Boundary terms in a cluster bound for the Hubbard model with exchange on a chain with four-rings and four sites per cell at n = 1

Spin-½ electrons move on an infinite one-dimensional lattice with sites A, B, C and D in each cell. Each cell's bonds, with the far end's cell offset in brackets, are of five types:
  α: A–C
  β: B–C
  γ: C–D
  δ: A–A(1)
  ζ: A–D(1), D–A(1)
Coordination numbers are 5 for A, 1 for B, and 3 for C and D.

  H = Σ_bonds [−t T_ij + J S_i·S_j] + Σ_sites (U/2) q_i²,

with T_ij = Σ_σ (c†_iσ c_jσ + h.c.), q_i = n_i − 1 and S_i the spin at i. Here t = 1, J = 0.5 and U = 3. There is n = 1 electron per site, and e is the ground-state energy per site.

Take the clusters I = A0 C0 D0 A1 and II = A0 B0 C0 D0, with sites numbered 1 to 4 in that order. Sites are named by position, so B1 is site B of cell 1. Which equalities between the means of equivalent operators raise their lower bound on e most, starting from equal weights?

Bounds are rounded outwards (lower ones down, upper ones up). Gaps and percentages come from the printed numbers.

Averaging a ground state over the lattice's symmetries keeps its energy and gives equivalent terms equal means. So if a cluster operator h has the same total coefficient, for each type of term, as one cell of H, then 4e = ⟨h⟩, which is at least the lowest level λ of h over all sectors of particle number and Sᶻ. Particle–hole symmetry makes a chemical potential unnecessary. A cluster's means refer to the lowest state of h, or to a mixture if there are several. Cluster I has the bonds α 12, γ 23, δ 14, ζ 34. Cluster II has the bonds α 13, β 23, γ 34. Equal weights on all their symmetric copies give
  h on I = −(2/3)(T_12 + T_23) − T_14 − 2 T_34 + 0.6(q_1² + q_4²) + (q_2² + q_3²) + (1/3)(S_1·S_2 + S_2·S_3) + 0.5 S_1·S_4 + S_3·S_4,
  h on II = −(1/3)(T_13 + T_34) − T_23 + 0.3 q_1² + 1.5 q_2² + 0.5(q_3² + q_4²) + (1/6)(S_1·S_3 + S_3·S_4) + 0.5 S_2·S_3,
and, adding the two λ, e ≥ −1.6350. The largest sector has 36 states. Some of the means that should agree are (uncertified)
  q_1² in I 0.183, q_4² in I 0.357, q_1² in II 0.046;
  q_2² in I 0.145, q_3² in II 0.279;
  q_3² in I 0.338, q_4² in II 0.038;
  T_12 in I 1.310, T_13 in II 0.495;
  S_1·S_2 in I −0.591, S_1·S_3 in II −0.096;
  T_23 in I 0.030, T_34 in II 0.446;
  S_2·S_3 in I −0.119, S_3·S_4 in II −0.092.

Upper bounds come from trial states. Uncorrelated sites, filled at random so as to minimize just the on-site terms, have energy 0. A Hartree–Fock state in a doubled cell (local spins up to 0.40, hardly any net spin) gives e ≤ −0.8553. Matrix-product states of bond dimension 16, 40 and 100 give e ≤ −0.8896, −0.9437 and −0.9619. A gap is the distance from a lower bound to −0.9619, relative to the energy 0.9619 gained over the uncorrelated sites.

If operators F and G are equivalent in the lattice, a multiple of F − G may be added to h, and the best one forces ⟨F⟩ = ⟨G⟩. We write Y_ij = Σ_σ (c†_iσ c_jσ + h.c.)(n_i,−σ − n_j,−σ)² and S_ij = ½ c†_i σ c_j + h.c. (σ being the Pauli matrices). For the five types of operator whose means disagree most, among simple ones on up to three orbitals, imposing just the most violated relation gives
  Y_12 in I − Y_13 in II, with mean 0.937: e ≥ −1.6033;
  T_12 in I − T_13 in II, with mean 0.815: e ≥ −1.6138;
  S_1·S_3 in II − S_1·S_2 in I, with mean 0.495: e ≥ −1.5566;
  q_3² T_12 in I − q_4² T_13 in II, with mean 0.422: e ≥ −1.5965;
  T_34 in II − T_23 in I, with mean 0.416: e ≥ −1.6258.
Each step below makes such trials and keeps the best, reoptimizing all coefficients. An arrow is a translation, and ~ another symmetry.
step | F | G | their sites | ⟨F⟩, ⟨G⟩ before | both after | lower bound | its rise as a share of the starting gap
1 | S_1·S_3 in II | S_1·S_2 in I | A0 C0 → A0 C0 | −0.096, −0.591 | −0.292 | −1.5566 | 12%
2 | q_3² in I | q_4² in II | D0 → D0 | 0.340, 0.033 | 0.308 | −1.5189 | 5.6%
3 | q_4² in I | q_1² in II | A1 → A0 | 0.343, 0.062 | 0.322 | −1.4918 | 4.0%
4 | q_1² T_34 in II | q_1² T_23 in I | A0 C0 D0 → A0 C0 D0 | 0.257, −0.066 | −0.034 | −1.4778 | 2.1%
5 | Y_12 in I | Y_13 in II | A0 C0 → A0 C0 | 0.794, 0.588 | 0.669 | −1.4759 | 0.3%
6 | q_3² in II | q_2² in I | C0 → C0 | 0.294, 0.096 | 0.240 | −1.4427 | 4.9%
7 | q_4² in I | q_1² in I | A1 → A0 | 0.313, 0.206 | 0.300 | −1.4395 | 0.5%
8 | T_12 in I | T_13 in II | A0 C0 → A0 C0 | 1.098, 0.966 | 1.098 | −1.4335 | 0.9%
9 | S_2·S_13 in I | S_3·S_14 in II | C0 A0 D0 → C0 A0 D0 | 0.111, −0.063 | 0.040 | −1.4257 | 1.2%
10 | S_1·S_4 in II | S_1·S_3 in I | A0 D0 → A0 D0 | 0.122, 0.084 | 0.088 | −1.4248 | 0.1%
11 | S_3·S_4 in II | S_2·S_3 in I | C0 D0 → C0 D0 | −0.061, −0.103 | −0.082 | −1.4238 | 0.1%
12 | q_1² q_3² in I | q_1² q_4² in II | A0 D0 → A0 D0 | 0.074, 0.050 | 0.074 | −1.4237 | 0.01%

At step 6 the largest mismatch, 0.200 between P_13 in I and P_14 in II (with P_ij = c†_i↑ c†_i↓ c_j↓ c_j↑ + h.c.), would have gained 0.0007, against 0.0332 for the one kept. Steps 4, 5, 9, 10 and 12 bring in operators that h did not contain. Rounded to three decimals, the final certificate adds to h
  0.242(S_1·S_3 in II − S_1·S_2 in I) + 0.512(q_3² in I − q_4² in II) + 0.559(q_4² in I − q_1² in II) + 0.065(q_1² T_34 in II − q_1² T_23 in I) + 0.014(Y_12 in I − Y_13 in II) + 1.024(q_3² in II − q_2² in I) + 0.691(q_4² in I − q_1² in I) + 0.414(T_12 in I − T_13 in II) + 0.335(S_2·S_13 in I − S_3·S_14 in II) + 0.185(S_1·S_4 in II − S_1·S_3 in I) + 0.209(S_3·S_4 in II − S_2·S_3 in I) + 0.008(q_1² q_3² in I − q_1² q_4² in II).
With 0, 1, 2, … electrons the lowest levels are about 3.25, −0.65, −3.819, −3.825, −3.825, −3.825, −3.819, −0.65, 3.25 on I; 2.74, 0.12, −1.861, −1.870, −1.870, −1.870, −1.861, 0.12, 2.74 on II. The proved minima give e ≥ [−3.8255 − 1.8698]/4 ≥ −1.4239. A separate certificate, not shown, has less rounded coefficients, and its own minima over all particle numbers give −1.4237.

Optimizing the weights of H's terms imposes 8 relations and gives −1.4395. Whole families, with X_ij = Σ_σ (c†_iσ c_jσ + h.c.)(n_i,−σ − ½) and R_kij = c†_k↑ c†_k↓ (c_i↓ c_j↑ + c_j↓ c_i↑) + h.c., add to that:
family | more relations | lower bound | share of that gap closed
+ S_k·S_ij | 1 | −1.4261 | 2.8%
+ q_k² T_ij | 2 | −1.4316 | 1.7%
+ X_ij | 2 | −1.4324 | 1.5%
+ Y_ij | 2 | −1.4368 | 0.6%
+ q_k² S_i·S_j | 3 | −1.4381 | 0.3%
+ S_i·S_j | 1 | −1.4387 | 0.2%
+ q_i² q_j² | 3 | −1.4388 | 0.1%
+ P_ij | 3 | −1.4390 | 0.1%
+ q_i q_j | 3 | −1.4390 | 0.1%
+ the families on up to two orbitals together | 14 | −1.4276 | 2.5%
+ the families on up to three orbitals together | 22 | −1.4232 | 3.4%
The first eight families' largest mismatches at the optimized weights are S_2·S_13 in I 0.108 against S_3·S_14 in II −0.158; q_1² T_34 in II 0.162 against q_1² T_23 in I −0.031; X_13 in I 0.171 against X_14 in II −0.124; Y_12 in I 1.147 against Y_13 in II 0.986; q_3² S_1·S_2 in I −0.079 against q_4² S_1·S_3 in II −0.095; S_1·S_4 in II 0.105 against S_1·S_3 in I 0.085; q_1² q_2² in I 0.213 against q_1² q_3² in II 0.149; P_12 in I 0.206 against P_13 in II 0.130.
The families R_kij and q_k T_ij, with two relations in all, gain next to nothing alone and have no row. The last row took 0.2 s from a warm start, and the twelve chosen relations reach 99.8% of its gain over their starting point.

The gap 0.4613 of the best bound splits among the terms of H by the difference of their uncertified means:
term | coefficient per site | mean in the bound | in the best trial state | part of the gap
q_i² on A | 0.375 | 0.281 | 0.252 | −0.011
q_i² on B | 0.375 | 0.159 | 0.162 | 0.001
q_i² on C | 0.375 | 0.273 | 0.240 | −0.012
q_i² on D | 0.375 | 0.267 | 0.220 | −0.018
T_ij on α bonds | −0.25 | 1.155 | 0.551 | 0.151
S_i·S_j on α bonds | 0.125 | −0.278 | −0.127 | 0.019
T_ij on β bonds | −0.25 | 1.165 | 1.288 | −0.031
S_i·S_j on β bonds | 0.125 | −0.376 | −0.466 | −0.011
T_ij on γ bonds | −0.25 | 0.227 | 0.655 | −0.107
S_i·S_j on γ bonds | 0.125 | −0.080 | −0.167 | −0.011
T_ij on δ bonds | −0.25 | 0.466 | 0.434 | 0.008
S_i·S_j on δ bonds | 0.125 | −0.112 | −0.141 | −0.004
T_ij on ζ bonds | −0.5 | 1.621 | 0.775 | 0.423
S_i·S_j on ζ bonds | 0.25 | −0.485 | −0.229 | 0.064

Result: −1.4232 ≤ e ≤ −0.9619, a gap of 48%. The lower bound comes from adding the families on up to three orbitals together, by a separate certificate that is not shown. The best mean-field energy found, −0.8553, is too high by 0.1066 to 0.5679.